Weighted clusters for the spin-1/2 ring-exchange model on a six-coordinated trigonal net, J = (1, 1), K = 0.3

Spins 1/2 sit on an infinite six-coordinated trigonal net. Its 3D cell has three sites (A1 to A3), and A1(1,0,0) is A1 shifted by (1,0,0) cells. Each cell's nine bonds form two symmetry classes:
class 1, J₁ = 1: A1–A1(1,0,0), A2–A2(1,0,0), A3–A3(1,0,0) (making chains)
class 2, J₂ = 1: A1–A2, A1–A2(1,0,−1), A1–A3(1,−1,0), A1–A3(−1,0,−1), A2–A3, A2–A3(−1,−1,0) (making separate nets)
H = Σ J Sᵢ·Sⱼ + K Σ R counts each bond once, with K = 0.3 and ħ = 1. Each cell has a term R on the rings A1–A1(1,0,0)–A2(1,0,0)–A2, A1–A1(1,0,0)–A2(2,0,−1)–A2(1,0,−1), A1–A1(1,0,0)–A3(0,0,−1)–A3(−1,0,−1), A1–A1(1,0,0)–A3(2,−1,0)–A3(1,−1,0), A2–A2(1,0,0)–A3(0,−1,0)–A3(−1,−1,0) and A2–A2(1,0,0)–A3(1,0,0)–A3. It is the cyclic permutation of the four spins plus its inverse. Bound the ground-state energy per site, e.

Bounds are rounded outwards (lower ones down, upper ones up). Unless stated otherwise, gaps and percentages come from the printed numbers.

Let c₁, c₂ be the means of ⟨S·S⟩ over each class and r that of ⟨R⟩ over the rings. Then e = c₁ + 2c₂ + 0.6 r. One bond has S·S = −3/4, 1/4 at total spin 0, 1, with levels −0.75, 0.25. R lies between −2 and 2. Term by term, e ≥ −3 × 0.75 − 2 × 0.6 = −3.4500.

Any state bounds e from above. These repeat a unit along the given cell vectors, perhaps with commuting or disjoint gates on top, so that interval arithmetic can evaluate them on the infinite lattice.
optimized unit | repeated by | e ≤
15 unentangled spins | (2,0,1) (2,−1,0) (1,1,−1) | −0.5958
one 15-site cluster | (2,0,1) (2,−1,0) (1,1,−1) | −0.6842
one 15-site cluster joined by three 4-site and one 3-site gate | (2,0,1) (2,−1,0) (1,1,−1) | −0.7155

For Anderson's cluster bound, spread one cell's total couplings, 3 for c₁, 6 for c₂ and 1.8 for r, over the matching terms in a cluster, to make an operator W. Averaged over its symmetry copies, ⟨W⟩ = 3e in the ground state, so e ≥ λ/3 for its lowest eigenvalue λ. The weights can be tuned, and other terms added with weights that cancel over equivalent places, since neither changes that average. These are six of 49 clusters tried with tuned weights, each the best trade-off of bound and simplicity in its size range, except V, picked as a weaker contrast:
I, a class-2 bond with four of its ten neighbours: A1, A2, A1(−1,0,0), A2(1,0,0), A1(1,0,0), A2(−1,0,0)
II, a square with four of its 16 neighbours: A1, A2, A2(1,0,0), A1(1,0,0), A3(0,−1,0), A3(1,−1,0), A1(−1,0,0), A2(2,0,0)
III, a pentagon with six of its 16 neighbours: A1, A2, A2(1,0,0), A3(0,−1,0), A1(−1,0,0), A3(1,−1,0), A3(−1,−1,0), A1(1,0,0), A2(−1,0,0), A1(−2,0,0), A2(2,0,0)
IV, a class-1 bond with nine of its ten neighbours and two further sites: A1, A1(1,0,0), A1(2,0,0), A2(1,0,−1), A3(1,−1,0), A2(2,0,−1), A3(2,−1,0), A2(1,0,0), A3(0,0,−1), A2, A3(−1,0,−1), A2(2,0,0), A3(1,0,−1)
V, A1 with its six neighbours and six further sites: A1, A1(1,0,0), A1(−1,0,0), A1(2,0,0), A1(−2,0,0), A2, A2(1,0,−1), A3(1,−1,0), A3(−1,0,−1), A2(1,0,0), A2(0,0,−1), A3(0,−1,0), A3(0,0,−1)
VI, a class-1 bond with its ten neighbours and four further sites: A1, A1(1,0,0), A1(−1,0,0), A1(2,0,0), A2(1,0,0), A3(0,0,−1), A2(1,0,−1), A3(1,−1,0), A2, A3(−1,0,−1), A2(2,0,−1), A3(2,−1,0), A2(0,0,−1), A3(0,−1,0), A2(2,0,0), A3(1,0,−1)

The table has certified lower bounds on e, with the number of free weights in brackets. The gap is from a row's best bound to the best trial state's energy, relative to 0.8655, that state's depth below the infinite-temperature energy 0.15.
cluster | sites | bonds by class | equal weights | tuned weights | added pair terms | added four-site terms | gap | seconds
I | 6 | 4+3 | −1.8249 | −1.6905 (2) | none free | none free | 113% | <0.1
II | 8 | 5+6 | −1.5266 | −1.4190 (5) | −1.4074 (10) | −1.3247 (58) | 70% | 0.3
III | 11 | 8+9 | −1.3377 | −1.2552 (9) | −1.2351 (22) | not run | 60% | 0.6
IV | 13 | 8+12 | −1.3693 | −1.1774 (11) | −1.1520 (30) | not run | 50% | 3
V | 13 | 8+10 | −1.4657 | −1.2759 (4) | −1.2614 (11) | not run | 63% | 1
VI | 16 | 11+16 | −1.2752 | −1.1125 (8) | −1.0917 (22) | not run | 43% | 28
On VI, tuned weights close 29% of the gap from −1.2752 and added pair terms 3.7%. The 11 sites of III beat the 13 of V by 0.0263.

Number the sites of VI from 1 to 16. Each row's terms share its weight evenly.
for | terms | equal weight | mean in a ground state of that W | tuned weight
c₁ | 1–2 | 3/11 | 0.030 | 0.94
c₁ | 1–3, 2–4 | 6/11 | −0.033 | 1.03
c₁ | 5–9, 6–10, 7–11, 8–12 | 12/11 | −0.411 | 0.37
c₁ | 5–15, 6–16, 7–13, 8–14 | 12/11 | −0.276 | 0.66
c₂ | 1–7, 1–8, 2–5, 2–6 | 1.5 | 0.035 | 2.7
c₂ | 1–9, 1–10, 2–11, 2–12 | 1.5 | −0.337 | 2.25
c₂ | 3–13, 3–14, 4–15, 4–16 | 1.5 | −0.394 | 0.3
c₂ | 5–14, 6–13, 7–16, 8–15 | 1.5 | −0.205 | 0.75
r | 1–2–5–9, 1–2–6–10, 1–2–11–7, 1–2–12–8 | 0.72 | −0.973 | 1.04
r | 2–4–15–5, 2–4–16–6, 3–1–7–13, 3–1–8–14 | 0.72 | −0.897 | 0.64
r | 5–15–8–14, 13–7–16–6 | 0.36 | −1.017 | 0.12
Equal weights let c₂ be −0.394 on 3–13 but 0.035 on the equivalent 1–7. Tuning gives these two terms the weights 0.075 and 0.68, and both means become −0.216 in a mixture of the tuned W's lowest states. For total Sᶻ = 0, 1, 2, 3, 4, W's lowest levels are −3.3375, −3.2958, −3.2350, −3.1460, −2.9728, and no other sector goes below the least of them. With these rounded weights, interval Cholesky factorization proves W ≥ −3.3375, so e ≥ −1.1125.

That optimum still tells apart operators that the lattice makes equivalent. Added terms equalize the sets (a), (b) and (c) in turn, each the best of up to four tried, using seven of the 14 further free weights.
set | added terms | mean just before its turn | weight
(a) | S·S on 3–15, 3–16, 4–13, 4–14 | −0.172 | 0.13
(a) | S·S on 9–12, 10–11 | −0.391 | −0.13
(b) | S·S on 5–6, 7–8 | −0.040 | −0.14
(b) | S·S on 9–10, 11–12 | 0.076 | 0.17
(b) | S·S on 13–14, 15–16 | −0.029 | −0.03
(c) | S·S on 1–5, 1–6, 2–7, 2–8 | 0.060 | 0.13
(c) | S·S on 1–13, 1–14, 2–15, 2–16 | 0.071 | 0.33
(c) | S·S on 3–9, 3–10, 4–11, 4–12 | 0.052 | −0.03
(c) | S·S on 5–8, 6–7 | 0.023 | −0.27
(c) | S·S on 9–14, 10–13, 11–16, 12–15 | 0.025 | −0.16
The eleven earlier weights are now 1.08, 1.17, 0.28, 0.47, 2.66, 2.62, 0.3, 0.42, 1.05, 0.66, 0.09. With this rounding, W ≥ −3.2945, so e ≥ −1.0982, a gain of 0.0143. With unrounded weights, the three steps bring 51%, 25% and 23% of the gain (99% in all, owing to rounding). The table's −1.0917 comes from a separate certificate, with all 22 free weights tuned to seven decimals.

The best lower bound is the table's entry for VI with added pair terms, whose certificate isn't printed. So −1.0917 ≤ e ≤ −0.7155, which is 0.1197 to 0.4959 below the unentangled state's −0.5958. Diagonalizing 18 sites with periods (3,−1,0) (2,0,1) (1,1,−1) gives an uncertified −0.8798.
uncertified mean | optimum of cluster VI | best trial state | difference × coefficient in e
c₁ | −0.1883 | −0.2213 | −0.0330
c₂ | −0.1958 | −0.2120 | −0.0324
r | −0.8531 | −0.1171 | 0.4416
The last column adds up to 0.3762, which is cluster VI's gap.

Retuning cluster IV, without added terms, at other values of K gives these bounds, beside its uncertified means:
K | e ≥ | c₁ | c₂ | r
−0.3 | −1.2178 | −0.33 | −0.25 | 0.67
−0.1 | −0.9951 | −0.31 | −0.30 | 0.46
0.1 | −0.8955 | −0.21 | −0.33 | −0.17
0.5 | −1.6014 | −0.19 | −0.14 | −1.13
0.7 | −2.0644 | −0.19 | −0.12 | −1.17
1.1 | −3.0131 | −0.18 | −0.10 | −1.19
Used as a trial state at another K, the original ground state has energy e + (2r)(K − 0.3), which can't be below that row's bound. Since e ≤ −0.7155, K = 1.1 gives r ≥ (−3.0131 + 0.7155)/1.6 ≥ −1.436 and K = −0.1 gives r ≤ (−0.9951 + 0.7155)/(−0.8) ≤ 0.350.